Envelope bounds from Coulomb and oscillator tangents

(a) A particle in three dimensions has H = −∇² + V with V = r² + √r/2 (ħ²/2m = 1). E(n, ℓ) is the level with n radial nodes and angular momentum ℓ. Enclose E(0, 4), E(1, 5) and E(2, 1).
(b) As in (a), with V = 4r² + √r/2.
(c) As in (a), with V = 8r² + √r/2.

Bounds are rounded outwards (lower ones down, upper ones up). Percentage gaps come from the rounded numbers as printed.

(a) Here V′ = 2r + 1/(4√r), and
  (r²V′)′ = 6r² + 3√r/8 ≥ 0
  (V′/r)′ = −3/(8r^(5/2)) ≤ 0
So V is convex in −1/r and concave in r². It lies above each tangent A − Z/r, with levels A − Z²/(2n + 2ℓ + 2)², and below each tangent B + ω²r², with levels B + ω(4n + 2ℓ + 3).

E(0, 4). The best Coulomb contact solves r³V′ = 50, near r = 2.22. At r = 9/4, Z = r²V′ = 189/8 and A = V + rV′ = 261/16, so E ≥ 261/16 − (189/80)² = 68679/6400 > 10.73. For the oscillator r³V′ = 121/2 near 2.32. At r = 9/4, ω² = V′/(2r) = 28/27 and B = V − rV′/2 = 9/16, so E ≤ 9/16 + 11√(28/27) = 9/16 + 22√21/9 < 11.77.

E(1, 5). The best Coulomb contact solves r³V′ = 98, near r = 2.63. At r = 64/25, Z = r²V′ = 540288/15625 and A = V + rV′ = 13038/625, so E ≥ 13038/625 − (38592/15625)² > 14.76. For the oscillator r³V′ = 289/2 near 2.90. At r = 25/9, ω² = V′/(2r) = 1027/1000 and B = V − rV′/2 = 5/8, so E ≤ 5/8 + 17√(1027/1000) < 17.86.

E(2, 1). The best Coulomb contact solves r³V′ = 32, near r = 1.98. At r = 49/25, Z = r²V′ = 984067/62500 and A = V + rV′ = 31437/2500, so E ≥ 31437/2500 − (984067/500000)² > 8.70. For the oscillator r³V′ = 169/2 near 2.53. At r = 25/9, ω² = V′/(2r) = 1027/1000 and B = V − rV′/2 = 5/8, so E ≤ 5/8 + 13√(1027/1000) < 13.80.

The bounds, and their gap as a share of the state's kinetic energy, are
level | lower | upper | numerical (uncertified) | kinetic energy (uncertified) | gap
E(0, 4) | 10.73 | 11.77 | 11.751 | 5.59 | 19%
E(1, 5) | 14.76 | 17.86 | 17.823 | 8.60 | 36%
E(2, 1) | 8.70 | 13.80 | 13.737 | 6.59 | 77%

(b) Here V′ = 8r + 1/(4√r), and
  (r²V′)′ = 24r² + 3√r/8 ≥ 0
  (V′/r)′ = −3/(8r^(5/2)) ≤ 0
So V is convex in −1/r and concave in r².

E(0, 4). The best Coulomb contact solves r³V′ = 50, near r = 1.57. At r = 25/16, Z = r²V′ = 15875/512 and A = V + rV′ = 1935/64, so E ≥ 1935/64 − (3175/1024)² > 20.6. For the oscillator r³V′ = 121/2 near 1.65. At r = 169/100, ω² = V′/(2r) = 8913/2197 and B = V − rV′/2 = 39/80, so E ≤ 39/80 + 11√(8913/2197) < 22.7.

E(1, 5). The best Coulomb contact solves r³V′ = 98, near r = 1.87. At r = 16/9, Z = r²V′ = 33200/729 and A = V + rV′ = 1051/27, so E ≥ 1051/27 − (16600/5103)² > 28.3. For the oscillator r³V′ = 289/2 near 2.06. At r = 49/25, ω² = V′/(2r) = 11101/2744 and B = V − rV′/2 = 21/40, so E ≤ 21/40 + 17√(11101/2744) < 34.8.

E(2, 1). The best Coulomb contact solves r³V′ = 32, near r = 1.41. At r = 36/25, Z = r²V′ = 379998/15625 and A = V + rV′ = 32229/1250, so E ≥ 32229/1250 − (189999/62500)² > 16.5. For the oscillator r³V′ = 169/2 near 1.80. At r = 16/9, ω² = V′/(2r) = 2075/512 and B = V − rV′/2 = 1/2, so E ≤ 1/2 + 13√(2075/512) = 1/2 + 65√166/32 < 26.7.

The bounds, and their gap as a share of the state's kinetic energy, are
level | lower | upper | numerical (uncertified) | kinetic energy (uncertified) | gap
E(0, 4) | 20.6 | 22.7 | 22.63 | 11.1 | 19%
E(1, 5) | 28.3 | 34.8 | 34.69 | 17.1 | 38%
E(2, 1) | 16.5 | 26.7 | 26.62 | 13.1 | 78%

(c) Here V′ = 16r + 1/(4√r), and
  (r²V′)′ = 48r² + 3√r/8 ≥ 0
  (V′/r)′ = −3/(8r^(5/2)) ≤ 0
So V is convex in −1/r and concave in r².

E(0, 4). The best Coulomb contact solves r³V′ = 50, near r = 1.33. At r = 49/36, Z = r²V′ = 950453/23328 and A = V + rV′ = 9793/216, so E ≥ 9793/216 − (950453/233280)² > 28.7. For the oscillator r³V′ = 121/2 near 1.39. At r = 36/25, ω² = V′/(2r) = 13949/1728 and B = V − rV′/2 = 9/20, so E ≤ 9/20 + 11√(13949/1728) < 31.8.

E(1, 5). The best Coulomb contact solves r³V′ = 98, near r = 1.57. At r = 25/16, Z = r²V′ = 7875/128 and A = V + rV′ = 1905/32, so E ≥ 1905/32 − (1125/256)² > 40.2. For the oscillator r³V′ = 289/2 near 1.73. At r = 16/9, ω² = V′/(2r) = 4123/512 and B = V − rV′/2 = 1/2, so E ≤ 1/2 + 17√(4123/512) = 1/2 + 17√8246/32 < 48.8.

E(2, 1). The best Coulomb contact solves r³V′ = 32, near r = 1.19. At r = 81/64, Z = r²V′ = 537273/16384 and A = V + rV′ = 20115/512, so E ≥ 20115/512 − (537273/131072)² > 22.4. For the oscillator r³V′ = 169/2 near 1.51. At r = 25/16, ω² = V′/(2r) = 1008/125 and B = V − rV′/2 = 15/32, so E ≤ 15/32 + 13√(1008/125) < 37.4.

The bounds, and their gap as a share of the state's kinetic energy, are
level | lower | upper | numerical (uncertified) | kinetic energy (uncertified) | gap
E(0, 4) | 28.7 | 31.8 | 31.69 | 15.6 | 20%
E(1, 5) | 40.2 | 48.8 | 48.72 | 24.1 | 36%
E(2, 1) | 22.4 | 37.4 | 37.34 | 18.5 | 81%